The magnetization curve of the spin-(½, 3/2, 1) Heisenberg trimerized chain

Each cell n ∈ ℤ has spins aₙ, bₙ and cₙ of lengths ½, 3/2 and 1 (ħ = 1), and

H = H₀ − h Sᶻ_total, with H₀ = Σₙ [aₙ·bₙ + bₙ·cₙ + 1.5 cₙ·aₙ₊₁].

Bound M, the ground state's Sᶻ per cell, for h ≥ 0.

Bounds on energies, M and h are rounded outwards (lower ones down, upper ones up). Widths come from the printed bounds.

Let e(h) be the ground-state energy per cell. At h = 3.6, the translates of

K = 0.75 a₁·b₁ + 0.25 a₂·b₂ + b₁·c₁ + 1.5 c₁·a₂ − 1.25 aᶻ₁ − 2.35 aᶻ₂ − 3.25 bᶻ₁ − 0.35 bᶻ₂ − 3.6 cᶻ₁

add up to H. The lowest sectors of K begin at −8.076 for total Sᶻ = 2 (24 states), −8.3961 for 3 (13), −8.382 for 4 (5) and −7.8 for 5 (1). So e(3.6) ≥ −8.397.

Below, L ≤ e comes in the same way from clusters of up to eight spins, with optimized weights. These are separate certificates, which are not printed, and L(3.6) = −8.346 improves on the bound from K. A matrix-product state with ⟨H₀⟩ ≤ ε and magnetization m (both rounded safely) gives e ≤ U = ε − hm, rounded up. Reversing all spins shows that M ≥ 0 for h > 0. A ground state at h is a trial state at h′, so (h′ − h)M ≤ U(h) − L(h′), and the best h′ on each side gives the last column. A cluster certificate proves M = 3 for h > 4.449.

h | ε | m | U | L | proved M
0 | −4.2216 | 0 | −4.2216 | −4.248 | within ±0.17
0.4 | −4.1649 | 0.1702 | −4.2329 | −4.286 | 0 to 0.50
0.8 | −3.9525 | 0.5297 | −4.3762 | −4.43 | 0.22 to 0.80
1.2 | −3.6824 | 0.8009 | −4.6434 | −4.696 | 0.53 to 1.05
1.6 | −3.419 | 1 | −5.019 | −5.063 | 0.80 to 1.21
2 | −2.9568 | 1.2471 | −5.451 | −5.502 | 0.97 to 1.54
2.4 | −2.1926 | 1.5945 | −6.0194 | −6.065 | 1.29 to 1.86
2.8 | −1.1339 | 2 | −6.7339 | −6.762 | 1.67 to 2.02
3.2 | −1.1339 | 2 | −7.5339 | −7.547 | 1.92 to 2.04
3.6 | −1.1339 | 2 | −8.3339 | −8.346 | 1.96 to 2.22
4 | 0.1708 | 2.3411 | −9.1936 | −9.219 | 2.11 to 2.57
4.4 | 2.0639 | 2.7887 | −10.2063 | −10.218 | 2.46 to 2.99
4.8 | 3 | 3 | −11.4 | −11.4 | 3

The trial energy −1.1339 − 2h exceeds L(2.8) by at most 0.0281 and L(3.6) by at most 0.0121, so 2 − 0.0281/(h − 2.8) ≤ M ≤ 2 + 0.0121/(3.6 − h) in between. For 3 ≤ h ≤ 3.4, this keeps M within 1.85 to 2.07, where 2 is 2/3 of saturation. The trial state at h = 2.8 has, averaged over n, ⟨aᶻₙ⟩ = −0.030, ⟨bᶻₙ⟩ = 1.365, ⟨cᶻₙ⟩ = 0.665, ⟨aₙ·bₙ⟩ = −0.454, ⟨bₙ·cₙ⟩ = 0.471 and ⟨cₙ·aₙ₊₁⟩ = −0.768.

At h = 3.2, the rows 2.8 and 3.6 give (−6.762 + 7.5339)/0.4 ≤ M ≤ (−7.5339 + 8.346)/0.4. That interval depends on the cluster (a run of sites in the order a₁, b₁, c₁, a₂, …) as follows. The row a₁…b₂ beats the −8.397 of K on the same cluster, because K has simple weights in place of the optimal ones.

best of up to three clusters of each length, by the sum of both L | L(2.8) | L(3.6) | M(3.2) | width, as a part of saturation | time
b₁…b₂ | −6.84 | −8.528 | 1.73 to 2.49 | 25% | 0.06 s
a₁…b₂ | −6.832 | −8.383 | 1.75 to 2.13 | 13% | 0.1 s
b₁…a₃ | −6.784 | −8.376 | 1.87 to 2.11 | 8.0% | 0.2 s
b₁…b₃ | −6.762 | −8.365 | 1.92 to 2.08 | 5.3% | 0.5 s
first table (up to 8 spins) | −6.762 | −8.346 | 1.92 to 2.04 | 4.0% | 1 s

The rounded table can't prove an exactly flat plateau, but it limits how wide one can be. A state of magnetization M has ⟨H₀⟩ ≥ L + hM for every row of the first table. To be a ground state it must lie at or below every trial energy, which is possible only between the fields listed here for chosen values of M.

M | ⟨H₀⟩ ≥ | lowest h | highest h
0 | −4.248 | 0 | (−4.1649 + 4.248)/0.1702 ≤ 0.49
1 | −3.463 | (−3.463 + 3.6824)/(1 − 0.8009) ≥ 1.10 | (−2.9568 + 3.463)/(1.2471 − 1) ≤ 2.05
2 | −1.146 | (−1.146 + 2.1926)/(2 − 1.5945) ≥ 2.58 | (0.1708 + 1.146)/(2.3411 − 2) ≤ 3.87